Ground-state phase diagram of the Ising model on the star lattice

The infinite star lattice has sites (0,−5), (−5,0), (5,0), (3,1), (1,3), (0,5), repeated with periods (4,4) and (−4,8), with metric R² = x² + xy + y². Each site has a spin σ = ±1, and H = Σ J σᵢσⱼ, counting each pair once, with couplings labelled by symmetry class.

class | R² | example | pairs per site
1 | 3 | (5,0) to (3,1) | 1
2 | 4 | (3,1) to (1,3) | 1/2
3 | 13 | (5,0) to (1,3) | 2
7 | 39 | (−4,1) to (1,3) | 2

Bound the ground-state energy per site, E₀, for all real J₁, J₂, J₃ and J₇.

With spatial averages C = ⟨σᵢσⱼ⟩, the energy per site is E = J₁C₁ + (1/2)J₂C₂ + 2J₃C₃ + 2J₇C₇. An inequality that holds in every state of a small cluster can be averaged over all the cluster's symmetry images. That makes it a linear constraint on these moments in any configuration, periodic or not. Below, a, b, c, … are the values on a cluster's sites, in order, and brackets give the classes of their pairs.

On the triangle a (5,0), b (3,1), c (1,3) [ab in class 1; bc in 2; ac in 3], ⟨(a−b+c)²⟩ = 3 − 2C₁ − 2C₂ + 2C₃ ≥ 1, as the sum is odd, so L₁ = 1 − C₁ − C₂ + C₃ ≥ 0.
On the sites of L₁, (b+c−a)² ≥ 1 gives L₂ = 1 − C₁ + C₂ − C₃ ≥ 0.
On the triangle a (7,0), b (3,1), c (0,5) [ab, bc in 3; ac in 7], (a−b+c)² ≥ 1 gives L₃ = 1 − 2C₃ + C₇ ≥ 0.
On (3,−4), (−4,1), (1,3) [all pairs in class 7], (a+b+c)² ≥ 1 gives L₄ = 1 + 3C₇ ≥ 0.
On the sites of L₃, (a+b+c)² ≥ 1 gives L₅ = 1 + 2C₃ + C₇ ≥ 0.
On the sites of L₁, (a+b−c)² ≥ 1 gives L₆ = 1 + C₁ − C₂ − C₃ ≥ 0.
On (4,−1), (5,0), (1,3) [ab in 1; ac, bc in 3], (a+b−c)² ≥ 1 gives L₇ = 1 + C₁ − 2C₃ ≥ 0.
On the sites of L₇, (a+b+c)² ≥ 1 gives L₈ = 1 + C₁ + 2C₃ ≥ 0.
On the sites of L₁, (a+b+c)² ≥ 1 gives L₉ = 1 + C₁ + C₂ + C₃ ≥ 0.
On (4,−1), (5,0), (3,1) [all pairs in class 1], (a+b+c)² ≥ 1 gives L₁₀ = 1 + 3C₁ ≥ 0.
On (7,0), (1,3), (0,5) [bc in 1; ab in a further class 5, with R² = 27; ac in 7], (b+c−a)² ≥ 1 gives 1 + C₁ − C₇ − C₅ ≥ 0. On a (4,−1), b (5,0), c (7,0), d (3,1), e (1,3) [ab, ad, bd in 1; bc, de in 2; ac, ae, be, cd in 3; ce in 5], ⟨(a+b−c+d−e)²⟩ = 5 + 6C₁ − 4C₂ − 8C₃ + 2C₅ ≥ 1, so 2 + 3C₁ − 2C₂ − 4C₃ + C₅ ≥ 0. Adding these two cancels C₅ and leaves L₁₁ = 3 + 4C₁ − 2C₂ − 4C₃ − C₇ ≥ 0.
On (7,0), (1,3), (0,5) [bc in 1; ab in 5; ac in 7], (b+c−a)² ≥ 1 gives 1 + C₁ − C₇ − C₅ ≥ 0. On a (4,−1), b (5,0), c (7,0), d (3,1), e (1,3) [ab, ad, bd in 1; bc, de in 2; ac, ae, be, cd in 3; ce in 5], ⟨(a+b+c+d+e)²⟩ = 5 + 6C₁ + 4C₂ + 8C₃ + 2C₅ ≥ 1, so 2 + 3C₁ + 2C₂ + 4C₃ + C₅ ≥ 0. Adding these two cancels C₅ and leaves L₁₂ = 3 + 4C₁ + 2C₂ + 4C₃ − C₇ ≥ 0.

These, with the obvious 1 − C₇ ≥ 0, enclose a polytope with 14 vertices. As E is linear, its least value at a vertex bounds E₀ from below.

vertex | k with Lₖ = 0 | C₁ | C₂ | C₃ | C₇ | E
I | 1, 2, 3, 6, 7, 11 | 1 | 1 | 1 | 1 | (2J₁ + J₂ + 4J₃ + 4J₇)/2
II | 1, 2, 5, 8, 9, 12 | 1 | −1 | −1 | 1 | (2J₁ − J₂ − 4J₃ + 4J₇)/2
III | 1, 4, 5, 6, 8, 10 | −1/3 | 1 | −1/3 | −1/3 | (3J₂ − 2J₁ − 4J₃ − 4J₇)/6
IV | 2, 3, 4, 7, 9, 10 | −1/3 | −1 | 1/3 | −1/3 | (4J₃ − 2J₁ − 3J₂ − 4J₇)/6
V | 1, 2, 3, 4 | 1 | 1/3 | 1/3 | −1/3 | (6J₁ + J₂ + 4J₃ − 4J₇)/6
VI | 1, 2, 4, 5 | 1 | −1/3 | −1/3 | −1/3 | (6J₁ − J₂ − 4J₃ − 4J₇)/6
VII | 1, 3, 4, 6 | 1/3 | 1 | 1/3 | −1/3 | (2J₁ + 3J₂ + 4J₃ − 4J₇)/6
VIII | 2, 4, 5, 9 | 1/3 | −1 | −1/3 | −1/3 | (2J₁ − 3J₂ − 4J₃ − 4J₇)/6
IX | 3, 4, 6, 7, 10, 11 | −1/3 | 1/3 | 1/3 | −1/3 | (J₂ + 4J₃ − 2J₁ − 4J₇)/6
X | 4, 5, 8, 9, 10, 12 | −1/3 | −1/3 | −1/3 | −1/3 | (−2J₁ − J₂ − 4J₃ − 4J₇)/6
XI | 1, 6, 8, 10, 11 | −1/3 | 1 | −1/3 | 1 | (3J₂ + 12J₇ − 2J₁ − 4J₃)/6
XII | 8, 10, 12 | −1/3 | 1/3 | −1/3 | 1 | (J₂ + 12J₇ − 2J₁ − 4J₃)/6
XIII | 7, 10, 11 | −1/3 | −1/3 | 1/3 | 1 | (4J₃ + 12J₇ − 2J₁ − J₂)/6
XIV | 2, 7, 9, 10, 12 | −1/3 | −1 | 1/3 | 1 | (4J₃ + 12J₇ − 2J₁ − 3J₂)/6

Periodic structures realize these:
I: σ = +1 everywhere.
II: σ = −1 only where x − y ≡ 2 mod 3 (6-site cell).
III: σ = +1 only where x + y ≡ 0 mod 2 (6-site cell).
IV: σ = −1 only where x − y ≡ 4, 5 mod 6 (6-site cell).
V: σ = −1 only where x − y ≡ 1, 3, 6 mod 8 (12-site cell).
VI: σ = −1 only where x + y ≡ 0, 1, 7 mod 8 (12-site cell).
VII: σ = −1 only where x − y ≡ 1, 3 mod 8 (12-site cell).
VIII: σ = −1 only where x − y ≡ 5, 10, 19, 22 mod 24 (12-site cell).
IX: σ = −1 only where x − y ≡ 1, 2, 3 mod 8 (12-site cell).
X: σ = −1 only where x + y ≡ 0, 3, 5 mod 8 (12-site cell).
XI: σ = +1 only where x ≡ 0, 5, 7 mod 12 (18-site cell).
XII: σ = −1 only at (1,−4), (3,−4), (−1,−3), (4,−1), (−4,1), (3,1), (−4,3), (1,3), (−3,4), with periods (12,0), (0,12) (18-site cell).
XIII: σ = −1 only where x − 3y ≡ 0, 1, 11 mod 12 (18-site cell).
XIV: σ = −1 only at (3,−4), (−1,−3), (4,−1), (7,0), (−4,1), (1,3), (−3,4), (0,5), (5,7), with periods (12,0), (0,12) (18-site cell).

As all 14 are realized, the bound is always exact. A realized vertex is a ground state wherever no adjacent vertex (in brackets) is lower, for example:
XII: 2J₁ ≥ J₂ + 2J₃ (II), J₂ + 8J₇ ≤ 0 (X), J₂ ≥ 0 (XI), 2J₃ ≥ J₂ (XIV).
XIII: 2J₁ + J₂ + 2J₃ ≥ 0 (I), J₂ ≥ 8J₇ (IX), J₂ ≥ 2J₃ (XI), J₂ ≤ 0 (XIV).
XIV: 4J₁ + 3J₂ + 4J₃ ≥ 0 (I), J₁ ≥ 2J₃ (II), J₇ ≤ 0 (IV), J₂ ≥ 4J₃ + 8J₇ (X), J₂ ≥ 2J₃ (XII), J₂ ≥ 0 (XIII).

The last table starts from the box in which each moment has its own range, and admits the Lₖ by cluster size. It counts the region's vertices and those that a structure realizes. The searches whose results were kept took 0.5 s.

inequalities | vertices | realized | relative volume
none | 16 | 2 | 8.68
up to 3 sites | 14 | 12 | 1.04
up to 5 sites | 14 | 14 | 1.00